Levels of the one-dimensional well (1 + 0.25 tanh(x)) sech²(x), from integrals of the potential

On the whole line, H = −d²/dx² − g v(x), with v = (1 + 0.25 tanh(x)) sech²(x). Write its levels as −κ², with κ₁ > κ₂ > …. Bound κ₁ for g = 0.25, 0.8, 1.9, 4, 6 and 20, using only integrals of v and its derivatives. Relative errors are in brackets.

Bounds are rounded outwards (lower ones down, upper ones up). Percentages come from the printed numbers; errors marked "under" are worst cases, rounded up.

The Faddeev–Zakharov trace identities say that Σκ = I₁ + m₀, Σκ³ = I₃ − 3m₂, Σκ⁵ = I₅ + 5m₄ and Σκ⁷ = I₇ − 7m₆. The I are the Korteweg–de Vries integrals below, and mₙ = −∫₀^∞ kⁿ ln|t(k)| dk/π, where t is the transmission amplitude. Since |t| ≤ 1, the mₙ are moments of a positive measure, and dropping them gives bounds that alternate in direction.

Here v′ = (1/4 − 2 tanh(x) − 3 tanh²(x)/4) sech²(x) and v″ = (−2 − 2 tanh(x) + 6 tanh²(x) + 3 tanh³(x)) sech²(x). Over the whole line, and enclosed in interval arithmetic,
∫v = 2
∫v² = 1.35
∫v³ = 23/21 ≈ 1.095238095
∫v⁴ = 8801/9240 ≈ 0.952489177
∫v′² = 39/35 ≈ 1.114285714
∫vv′² = 68/105 ≈ 0.647619048
∫v″² = 116/35 ≈ 3.314285714

I₁ = (1/4)∫gv ≈ 0.500000000g
I₃ = (3/16)∫g²v² ≈ 0.253125000g²
I₅ = (5/32)∫(g³v³ − g²v′²/2) ≈ 0.171130952g³ − 0.0870535714g²
I₇ = (35/256)∫(g⁴v⁴ − 2g³vv′² + g²v″²/5) ≈ 0.130223130g⁴ − 0.177083333g³ + 0.0906250000g²

For g ≤ 1.9 there is exactly one level: I₁ > 0 requires one, a wall at x = 0.1 removes at most one, and a validated node count finds none on either side of it. So κ₁ lies above I₁ and I₅^(1/5) (if I₅ > 0), and below I₃^(1/3) and I₇^(1/7). Cauchy–Schwarz does better: m₂² ≤ m₀m₄ raises the lower bound, and m₄² ≤ m₂m₆ lowers the upper one. Errors are measured from the middle of the node count's interval.
- g = 0.25: the four integrals are about 0.125000, 0.0158203, −0.00276693 and 0.00340582. So κ₁ is above 0.125 (40%), and below 0.252 (21%) and 0.445 (115%). Cauchy–Schwarz leaves 0.153 (26%) to 0.235 (13%), and node counting gives 0.2074 < κ₁ < 0.2075.
- g = 0.8: the four integrals are about 0.400000, 0.162000, 0.0319048 and 0.0206727. So κ₁ is above 0.400 (24%) and 0.502 (4.6%), and below 0.546 (3.7%) and 0.575 (9.3%). Cauchy–Schwarz leaves 0.512 (2.7%) to 0.5322 (1.1%), and node counting gives 0.52627 < κ₁ < 0.52628.
- g = 1.9: the four integrals are about 0.9500000, 0.9137813, 0.8595238 and 0.8096225. So κ₁ is above 0.950 (2.1%) and 0.970178 (0.0052%), and below 0.97040 (0.018%) and 0.970281 (0.0054%). Cauchy–Schwarz leaves 0.970180 (0.0050%) to 0.970248 (0.0020%), and node counting gives 0.9702282 < κ₁ < 0.9702283.

With any number of levels, κ₁³ ≤ I₃, κ₁⁷ ≤ I₇ and κ₁² ≥ I₅/I₃. If κ₁³ has to exceed I₃/2, then κ₁⁵ + (I₃ − κ₁³)^(5/3) ≥ I₅ is stronger.
- g = 4: the four integrals are about 2.0000000, 4.0500000, 9.5595238 and 23.453788. So κ₁ is below 1.594 (1.6%) and 1.56944 (0.015%), and above 1.536 (2.1%) and 1.56860 (0.039%). As I₁ exceeds the best upper bound, there are at least two levels. Node counting gives 1.569205 < κ₁ < 1.569206, and numerically κ ≈ 1.569 and 0.5546, whose cubes make up 99.6% of I₃.
- g = 6: the four integrals are about 3.00000, 9.11250, 33.8304 and 133.782. So κ₁ is below 2.089 (3.9%) and 2.0127 (0.11%), and above 1.926 (4.2%) and 2.0105800 (under 0.0002%). As I₁ exceeds the best upper bound, there are at least two levels. Node counting gives 2.010582 < κ₁ < 2.010583, and numerically κ ≈ 2.01058 and 0.994908, whose cubes make up all but at most 0.01% of I₃.
- g = 20: the four integrals are about 10.0000, 101.250, 1334.23 and 19455.3. So κ₁ is below 4.67 (16%) and 4.100 (1.9%), and above 3.63 (9.8%). As I₁ exceeds twice the best upper bound, there are at least three levels. Node counting gives 4.0247 < κ₁ < 4.0248, and numerically κ ≈ 4.0248, 3.0067, 1.9930 and 0.98448, whose cubes make up all but at most 0.01% of I₃.